Temple's inequality by Wick ordering in three dimensions

(a) A particle in three dimensions has H = −∇² + V with V = 2y²z² + z⁴ + x² + xy/10 + 4y² + z² (ħ²/2m = 1). E₀ is its lowest energy. Enclose E₀ from the mean and variance of H in a Gaussian.
(b) As in (a), with V = 2y²z² + z⁴ + x² + xy/4 + 4y² + z².
(c) As in (a), with V = 2y²z² + z⁴ + x² + xy + 4y² + z².

Bounds are rounded outwards (lower ones down, upper ones up), and energy variances are rounded up. Gaps and percentages come from the rounded numbers as printed.

(a) The ground state is unchanged by every reversal of coordinates that keeps V; let E₁ be the next such level. With V₀ = 361x²/400 + 1521y²/400 + 729z²/400,
  V − V₀ = (z² − 69/160)² + 2y²z² + (39/400)(x + 20y/39)² + 2681y²/15600 + z²/25 − 4761/25600
V₀'s first such excited state is the one that grows as x² times its Gaussian, at 19/20 + 39/20 + 27/20 + 19/10 + 19/10 = 161/20, so E₁ ≥ 161/20 − 4761/25600 > 39/5 = ρ. If E₁ ≥ ρ, then (H − E₀)(H − ρ) ≥ 0, so a state of mean energy η < ρ and variance σ² gives Temple's bounds η − σ²/(ρ − η) ≤ E₀ ≤ η.

If a Gaussian φ² gives x the variance α, the Wick powers :x²: = x² − α, :x³: = x³ − 3αx and :x⁴: = x⁴ − 6αx² + 3α² are orthogonal, with ⟨(:xⁿ:)²⟩ = n!αⁿ. Mixed powers are their products. In them, the constant term of Hφ/φ is η and the rest gives σ².

Take φ = e^(−x²/2 − y² − z²), with variances (1/2, 1/4, 1/4). Then
  Hφ/φ = 2y²z² + z⁴ + xy/10 − 3z² + 5
    = 2:y²z²: + :z⁴: + (1/10):xy: + (1/2):y²: − :z²: + 73/16
  σ² = 2²(1/64) + (3/32) + (1/10)²(1/8) + (1/2)²(1/8) + (1/8) ≤ 0.314
with 40% of that from :z²:. So η = 73/16 and E₀ ≥ 73/16 − 0.314/(39/5 − 73/16) > 4.465.

Take φ = e^(−x²/2 − 11y²/10 − 9z²/10), with variances (1/2, 5/22, 5/18). Then
  Hφ/φ = 2y²z² + z⁴ + xy/10 − 21y²/25 − 56z²/25 + 5
    = 2:y²z²: + :z⁴: + (1/10):xy: − (64/225):y²: − (98/825):z²: + 5399/1188
  σ² = 2²(625/39204) + (625/4374) + (1/10)²(5/44) + (64/225)²(25/242) + (98/825)²(25/162) ≤ 0.219
with 65% of that from :z⁴:. So η = 5399/1188 and E₀ ≥ 5399/1188 − 0.219/(39/5 − 5399/1188) > 4.477.

So 4.477 ≤ E₀ ≤ 4.545, a gap of 1.5% of the zero-point energy. Numerically (uncertified) E₀ ≈ 4.5313. On the same scale the lower bounds 4.465 and 4.477 miss it by 1.5% and 1.2%, and the upper bounds 4.563 and 4.545 by 0.70% and 0.30%.

(b) With V₀ = 121x²/144 + 529y²/144 + 16z²/9,
  V − V₀ = (z² − 7/18)² + 2y²z² + (23/144)(x + 18y/23)² + 757y²/3312 − 49/324
V₀'s first such excited state is the one that grows as x² times its Gaussian, at 11/12 + 23/12 + 4/3 + 11/6 + 11/6 = 47/6, so E₁ ≥ 47/6 − 49/324 > 38/5 = ρ.

Take φ = e^(−x²/2 − y² − z²), with variances (1/2, 1/4, 1/4). Then
  Hφ/φ = 2y²z² + z⁴ + xy/4 − 3z² + 5
    = 2:y²z²: + :z⁴: + (1/4):xy: + (1/2):y²: − :z²: + 73/16
  σ² = 2²(1/64) + (3/32) + (1/4)²(1/8) + (1/2)²(1/8) + (1/8) ≤ 0.321
with 39% of that from :z²:. So η = 73/16 and E₀ ≥ 73/16 − 0.321/(38/5 − 73/16) > 4.456.

Take φ = e^(−x²/2 − 9y²/8 − 7z²/8), with variances (1/2, 2/9, 2/7). Then
  Hφ/φ = 2y²z² + z⁴ + xy/4 − 17y²/16 − 33z²/16 + 5
    = 2:y²z²: + :z⁴: + (1/4):xy: − (55/112):y²: + (97/1008):z²: + 2005/441
  σ² = 2²(64/3969) + (384/2401) + (1/4)²(1/9) + (55/112)²(8/81) + (97/1008)²(8/49) ≤ 0.257
with 62% of that from :z⁴:. So η = 2005/441 and E₀ ≥ 2005/441 − 0.257/(38/5 − 2005/441) > 4.462.

So 4.462 ≤ E₀ ≤ 4.547, a gap of 1.9% of the zero-point energy. Numerically (uncertified) E₀ ≈ 4.5303. On the same scale the lower bounds 4.456 and 4.462 miss it by 1.6% and 1.5%, and the upper bounds 4.563 and 4.547 by 0.72% and 0.37%.

(c) With V₀ = 49x²/64 + 169y²/64 + 25z²/16,
  V − V₀ = (z² − 9/32)² + 2y²z² + (15/64)(x + 32y/15)² + 281y²/960 − 81/1024
V₀'s first such excited state is the one that grows as x² times its Gaussian, at 7/8 + 13/8 + 5/4 + 7/4 + 7/4 = 29/4, so E₁ ≥ 29/4 − 81/1024 > 71/10 = ρ.

Take φ = e^(−x²/2 − y² − z²), with variances (1/2, 1/4, 1/4). Then
  Hφ/φ = 2y²z² + z⁴ + xy − 3z² + 5
    = 2:y²z²: + :z⁴: + :xy: + (1/2):y²: − :z²: + 73/16
  σ² = 2²(1/64) + (3/32) + (1/8) + (1/2)²(1/8) + (1/8) ≤ 0.438
with 29% of that from :xy:. So η = 73/16 and E₀ ≥ 73/16 − 0.438/(71/10 − 73/16) > 4.389.

So 4.389 ≤ E₀ ≤ 4.563, a gap of 3.9% of the zero-point energy. Numerically (uncertified) E₀ ≈ 4.5124. On the same scale the lower bound misses it by 2.7%, and the upper by 1.1%.